Positive operators on two qubits: is (A + B)² ≥ A²?

X, Y, Z are Pauli matrices, and a string is a product of them. Show that A and B are nonnegative, and decide whether (A + B)² ≥ A², as it would be for numbers.
  (a) A = 3 − X₁Z₂ − 2Y₁Y₂; B = 7 + 2X₁X₂ − 4Z₁Z₂
  (b) A = 7 − 3X₁Z₂ + 4Y₁Y₂; B = 2 + X₁X₂ + Z₁Z₂
  (c) A = 4 + 2X₁Z₂ + Y₁Y₂; B = 4 + 3X₁X₂ − Z₁Z₂
  (d) A = 6 + 3X₁Z₂ + 3Y₁Y₂; B = 2 + X₁X₂ − Z₁Z₂

Bounds are rounded outwards (lower ones down, upper ones up).

(a) A sum Σ aP of mutually anticommuting strings squares to Σ a², so it is at least −√(Σ a²). Splitting the terms into such groups,
  −X₁Z₂ − 2Y₁Y₂ ≥ −3 (term by term)
and A ≥ 0. Likewise
  2X₁X₂ − 4Z₁Z₂ ≥ −6 (term by term)
and B ≥ 1. If A and B commuted, that would settle it. But AB − BA = −4iY₂ − 8iY₁.

Anticommuting pairs drop out of the symmetric product: AB + BA = 42 − 14X₁Z₂ − 16Z₁Z₂ − 4X₁X₂ − 28Y₁Y₂, and B² = 69 + 16Y₁Y₂ + 28X₁X₂ − 56Z₁Z₂. The question is whether M = (A + B)² − A² = AB + BA + B² = 111 + 2H is nonnegative, where H = −7X₁Z₂ − 36Z₁Z₂ + 12X₁X₂ − 6Y₁Y₂.

Grouping again,
  −7X₁Z₂ − 36Z₁Z₂ ≥ −√(49 + 1296) = −√1345
  12X₁X₂ − 6Y₁Y₂ ≥ −18 (term by term)
So M ≥ 75 − 2√1345 ≥ 1.651, and here the inequality holds. M's least eigenvalue (uncertified) is about 1.985.

(b) Grouping the terms,
  −3X₁Z₂ + 4Y₁Y₂ ≥ −7 (term by term)
and A ≥ 0. Likewise
  X₁X₂ + Z₁Z₂ ≥ −2 (term by term)
and B ≥ 0. But AB − BA = −6iY₂ + 6iY₁.

Now AB + BA = 28 − 12X₁Z₂ + 6Z₁Z₂ + 6X₁X₂ + 16Y₁Y₂, and B² = 6 − 2Y₁Y₂ + 4X₁X₂ + 4Z₁Z₂. The question is whether M = AB + BA + B² = 34 + 2H is nonnegative, where H = −6X₁Z₂ + 5Z₁Z₂ + 5X₁X₂ + 7Y₁Y₂.

Take the state (unnormalized, with Z = 1 on ↑):
  |↑↑⟩ − 4|↑↓⟩ + 4|↓↑⟩ + |↓↓⟩ on sites 1 and 2, with ⟨X₁X₂⟩ = ⟨Z₁Z₂⟩ = −15/17, ⟨X₁Z₂⟩ = 8/17, ⟨Y₁Y₂⟩ = −1
This gives ⟨H⟩ = −6·(8/17) + 5·(−15/17) + 5·(−15/17) + 7·(−1) = −317/17 ≤ −18.6470. Then ⟨M⟩ = 34 + 2·(−317/17) = −56/17 ≤ −3.2941, so the inequality is false. M's least eigenvalue is about −3.324.

(c) Grouping the terms,
  2X₁Z₂ + Y₁Y₂ ≥ −3 (term by term)
and A ≥ 1. Likewise
  3X₁X₂ − Z₁Z₂ ≥ −4 (term by term)
and B ≥ 0. But AB − BA = 12iY₂ + 4iY₁.

Now AB + BA = 32 + 16X₁Z₂ − 14Z₁Z₂ + 26X₁X₂ + 8Y₁Y₂, and B² = 26 + 6Y₁Y₂ + 24X₁X₂ − 8Z₁Z₂. The question is whether M = AB + BA + B² = 58 + 2H is nonnegative, where H = 8X₁Z₂ − 11Z₁Z₂ + 25X₁X₂ + 7Y₁Y₂.

Take the state:
  7|↑↑⟩ − |↑↓⟩ − |↓↑⟩ − 7|↓↓⟩ on sites 1 and 2, with ⟨X₁X₂⟩ = −24/25, ⟨X₁Z₂⟩ = −7/25, ⟨Y₁Y₂⟩ = 1, ⟨Z₁Z₂⟩ = 24/25
This gives ⟨H⟩ = 8·(−7/25) − 11·(24/25) + 25·(−24/25) + 7 = −149/5 = −29.8. Then ⟨M⟩ = 58 + 2·(−29.8) = −1.6, so the inequality is false. M's least eigenvalue is about −1.756.

(d) Grouping the terms,
  3X₁Z₂ + 3Y₁Y₂ ≥ −6 (term by term)
and A ≥ 0. Likewise
  X₁X₂ − Z₁Z₂ ≥ −2 (term by term)
and B ≥ 0. But AB − BA = 6iY₂ + 6iY₁.

Now AB + BA = 24 + 12X₁Z₂ − 18Z₁Z₂ + 18X₁X₂ + 12Y₁Y₂, and B² = 6 + 2Y₁Y₂ + 4X₁X₂ − 4Z₁Z₂. The question is whether M = AB + BA + B² = 30 + 2H is nonnegative, where H = 6X₁Z₂ − 11Z₁Z₂ + 11X₁X₂ + 7Y₁Y₂.

Take the state:
  7|↑↑⟩ − |↑↓⟩ − |↓↑⟩ − 7|↓↓⟩ on sites 1 and 2, with ⟨X₁X₂⟩ = −24/25, ⟨X₁Z₂⟩ = −7/25, ⟨Y₁Y₂⟩ = 1, ⟨Z₁Z₂⟩ = 24/25
This gives ⟨H⟩ = 6·(−7/25) − 11·(24/25) + 11·(−24/25) + 7 = −79/5 = −15.8. Then ⟨M⟩ = 30 + 2·(−15.8) = −1.6, so the inequality is false. M's least eigenvalue is about −1.607.